Spectral gap of a quantum graph with eleven vertices and 18 wires

The wires are AB, CF, CG, DE, FJ, GJ, HI, HJ, IK of length 1; AD, AE, BC, BG, CD, DI, EH, FG, FH of length 2. The Hamiltonian is −d²/dx², with ψ continuous and outgoing slopes that add up to zero at each vertex, so λ₁ = 0. Bound the gap λ₂. How far does it rise when two vertices are merged?

Bounds are rounded outwards (lower ones down, upper ones up). Percentages and ratios come from the printed bounds.

Cutting IK disconnects the graph, so rearrangement compares it only with an interval of the same length 27 (Nicaise): λ₂ ≥ π²/729 ≥ 0.0135.

From above, take ψ linear on each wire, with A = 7, B = −3, C = −8, D = 10, E = 11, F = −10, G = −11, H = 1, I = 9, J = −8, K = 11.

wire | ℓ | ∫ψ′² | ∫ψ | ∫ψ²
AB | 1 | 100 | 2 | 37/3
AD | 2 | 9/2 | 17 | 146
AE | 2 | 8 | 18 | 494/3
BC | 2 | 25/2 | −11 | 194/3
BG | 2 | 32 | −14 | 326/3
CD | 2 | 162 | 2 | 56
CF | 1 | 4 | −9 | 244/3
CG | 1 | 9 | −19/2 | 91
DE | 1 | 1 | 21/2 | 331/3
DI | 2 | 1/2 | 19 | 542/3
EH | 2 | 50 | 12 | 266/3
FG | 2 | 1/2 | −21 | 662/3
FH | 2 | 121/2 | −9 | 182/3
FJ | 1 | 4 | −9 | 244/3
GJ | 1 | 9 | −19/2 | 91
HI | 1 | 64 | 5 | 91/3
HJ | 1 | 81 | −7/2 | 19
IK | 1 | 4 | 10 | 301/3
all | 27 | 1213/2 | 0 | 5123/3

Its mean is zero, so λ₂ ≤ (1213/2)/(5123/3) = 3639/10246 ≤ 0.3552.

On all such functions, ∫ψ′² − 0.33∫ψ² has the diagonal (1.45, 1.45, 2.34, 1.73, 1.45, 2.34, 2.34, 2.34, 2.06, 2.67, 0.89) and the off-diagonals −1.055 for ℓ = 1 and −0.61 for ℓ = 2. Of its pivots 1.45, 0.682, 1.79, 0.620, −4.54, 2.01, 1.91, 2.25, 1.57, 0.609, 0.149, one is negative, so these functions' gap exceeds 0.33. The rest of a general ψ vanishes at the vertices, adds its energy without a cross term, and costs at least π²/4. By Cauchy–Schwarz, 1/λ₂ ≤ 1/0.33 + 4/π², so λ₂ ≥ 0.2910. Dividing the wires into equal elements, the same two arguments give:

length | nodes | lower | upper | width/upper | time
1 | 20 | 0.325 | 0.337 | 3.6% | 2 ms
1/2 | 47 | 0.3270 | 0.3298 | 0.85% | 3 ms
1/4 | 101 | 0.32741 | 0.32810 | 0.21% | 10 ms
1/8 | 209 | 0.32750 | 0.32768 | 0.055% | 30 ms

On a wire of length ℓ, a solution of energy k² is fixed by its end values, which allows an exact count. The number of levels below k² is Σ⌊kℓ/π⌋ plus the number of negative Gaussian pivots of the vertex matrix with diagonal Σ cot kℓ and off-diagonals −1/sin kℓ.

Here every kℓ is below π, so only the pivots count.

k | pivots, A to K | count
0.5723 | 2.46, 1.07, 2.89, 0.489, −24.5, 3.38, 2.84, 3.76, 2.57, 0.372, 0.00018 | 1
0.57231 | 2.46, 1.07, 2.89, 0.488, −24.5, 3.38, 2.84, 3.76, 2.57, 0.371, −0.00018 | 2

The count alone gives 0.327527 ≤ λ₂ ≤ 0.327539, and its lower bound is 24 times the first one.

Merging is one constraint, so the new gap lies between λ₂ and λ₃. The same count gives λ₃ ≤ 0.3805, and is repeated for eight of the 55 pairs, starting where the trial ψ differs most.

merged | trial ψ at its vertices | new λ₂ ≥ | new λ₂ ≤ | change of midpoint
E with G | 11, −11 | 0.37984 | 0.37985 | +16%
C with E | −8, 11 | 0.38041 | 0.38042 | +16%
D with J | 10, −8 | 0.36961 | 0.36962 | +13%
B with K | −3, 11 | 0.33476 | 0.33477 | +2.2%
H with K | 1, 11 | 0.34387 | 0.34388 | +5.0%
A with H | 7, 1 | 0.33091 | 0.33092 | +1.0%
C with G | −8, −11 | 0.33492 | 0.33493 | +2.3%
D with E | 10, 11 | 0.32802 | 0.32803 | +0.15%

Among these, the largest rise is 16%, for C with E.